Rydberg blockade on an 8×6 array, at detuning Δ = −1

48 atoms sit on a square grid of spacing 1:
  1  2  3  4  5  6
  7  8  9 10 11 12
 13 14 15 16 17 18
 19 20 21 22 23 24
 25 26 27 28 29 30
 31 32 33 34 35 36
 37 38 39 40 41 42
 43 44 45 46 47 48
A radius of 1.2 blockades 82 pairs. No such pair may be doubly excited. In units of half the Rabi frequency, H = −Σ σˣᵢ − Δk on the allowed configurations, where k counts excited atoms and Δ = −1. Bound the lowest energy E₀.

Bounds, including those on Hψ/ψ, ⟨k⟩ and the cliques' levels, are rounded outwards (lower ones down, upper ones up). Widths come from the printed bounds.

Keeping the blockade only inside the cliques {1,2}, {3,4}, {5,6}, {7,13}, {8,14}, {9,10}, {11,12}, {15,16}, {17,23}, {18,24}, {19,20}, {21,27}, {22,28}, {25,26}, {29,30}, {31,32}, {33,34}, {35,36}, {37,43}, {38,44}, {39,40}, {41,42}, {45,46}, {47,48} enlarges the space, which can only lower the energy. Each clique is then a superatom whose drive grows as √size, with lowest level −(−1 + √(1 + 4×2))/2 = −1, so E₀ ≥ −24×1 = −24. Keeping it inside the larger parts {1…24} and {25…48}, with 36,787 and 36,787 states, certified diagonalization gives E₀ ≥ −9.698 − 9.698 = −19.396.

Off-diagonal elements are ≤ 0, so E₀ ≥ min Hψ/ψ for any ψ > 0 (Barta). The N(k) configurations with k excitations leave at most F(k) atoms free to be excited. Take ψ = 0.5ᵏ. Then Hψ/ψ (last column) is lowest for an excited set that leaves the most free:
k | N | F | −k/0.5 + k − 0.5F ≥
0 | 1 | 48 | −24
1 | 48 | 45 | −23.5
2 | 1046 | 42 | −23
3 | 13,732 | 40 | −23
4 | 121,560 | 38 | −23
5 | 769,820 | 35 | −22.5
6 | 3,612,344 | 33 | −22.5
7 | 12,842,256 | 31 | −22.5
8 | 35,093,344 | 29 | −22.5
9 | 74,412,500 | 27 | −22.5
10 | 123,186,310 | 25 | −22.5
11 | 159,834,860 | 23 | −22.5
12 | 162,959,262 | 21 | −22.5
13 | 130,801,432 | 19 | −22.5
14 | 82,815,006 | 17 | −22.5
15 | 41,465,716 | 15 | −22.5
16 | 16,481,550 | 13 | −22.5
17 | 5,228,500 | 11 | −22.5
18 | 1,333,340 | 10 | −23
19 | 275,696 | 8 | −23
20 | 46,562 | 6 | −23
21 | 6400 | 4 | −23
22 | 690 | 3 | −23.5
23 | 52 | 1 | −23.5
24 | 2 | 0 | −24
So this ψ gives E₀ ≥ −24.00. From above, ψ = 0.4ᵏ weights the rows by N×0.16ᵏ, mostly k = 1 (2.1%), k = 2 (7.3%), k = 3 (15.2%), k = 4 (21.6%), k = 5 (21.9%), k = 6 (16.4%), k = 7 (9.3%), k = 8 (4.1%) and k = 9 (1.4%). The unrounded weights give ⟨k⟩ ≥ 4.7177, so E₀ ≤ −(−1 + 2/0.4)⟨k⟩ ≤ −18.87.

Now let ψ be any function of k. Barta gives E₀ ≥ −22.55 if every ratio r(k) = ψ(k+1)/ψ(k) has F(k)r(k) ≤ 22.55 + k − k/r(k−1). Rounding each down:
  r(0) = 22.55/48 → 0.4697
  r(1) = (22.55 + 1 − 1/0.4697)/45 → 0.476
  r(2) = (22.55 + 2 − 2/0.476)/42 → 0.4844
  r(3) = (22.55 + 3 − 3/0.4844)/40 → 0.4839
  then 0.4811, 0.4902, 0.4942, 0.4963, 0.4976, 0.4986, 0.4997, 0.5015, 0.5057, 0.518, 0.5601, 0.7179, 1.2509, 2.3599, 3.2922, 4.4723, 6.3463, 10.0602, 14.121, 43.9212
and finally 22.55 + 24 − 24/43.9212 ≈ 46 ≥ 0. This is a tridiagonal eigenproblem with squared off-diagonals (k+1)F(k) = 48, 90, 126, 160, 190, 210, 231, 248, 261, 270, 275, 276, 273, 266, 255, 240, 221, 198, 190, 160, 126, 88, 69, 24. Rayleigh's upper bound replaces F(k) by its mean (k+1)N(k+1)/N(k), giving 48, 87.2, 118, 142, 158, 169, 174, 175, 172, 166, 157, 147, 136, 124, 113, 102, 91.7, 82.6, 74.6, 67.6, 60.6, 52.2, 39.9, 22.2.

Barta's and Rayleigh's bounds, each optimized separately, with parameters counted after symmetry and widths relative to the 18.89 that driving provably gains:
  ψ(k), from the two tridiagonal eigenvalues (24 parameters): [−22.55, −18.89], 19%
The larger parts do better from below, and narrow that to [−19.396, −18.89], 2.7%.

Elsewhere ψ(k) gives [−10.44, −9.85] at Δ = −4, [−31.83, −25.07] at Δ = 0, [−62.48, −55.91] at Δ = 2 and [−481.24, −481.10] at Δ = 20. For large Δ the ends approach −24Δ − 24/Δ and −24Δ − 22.2/Δ.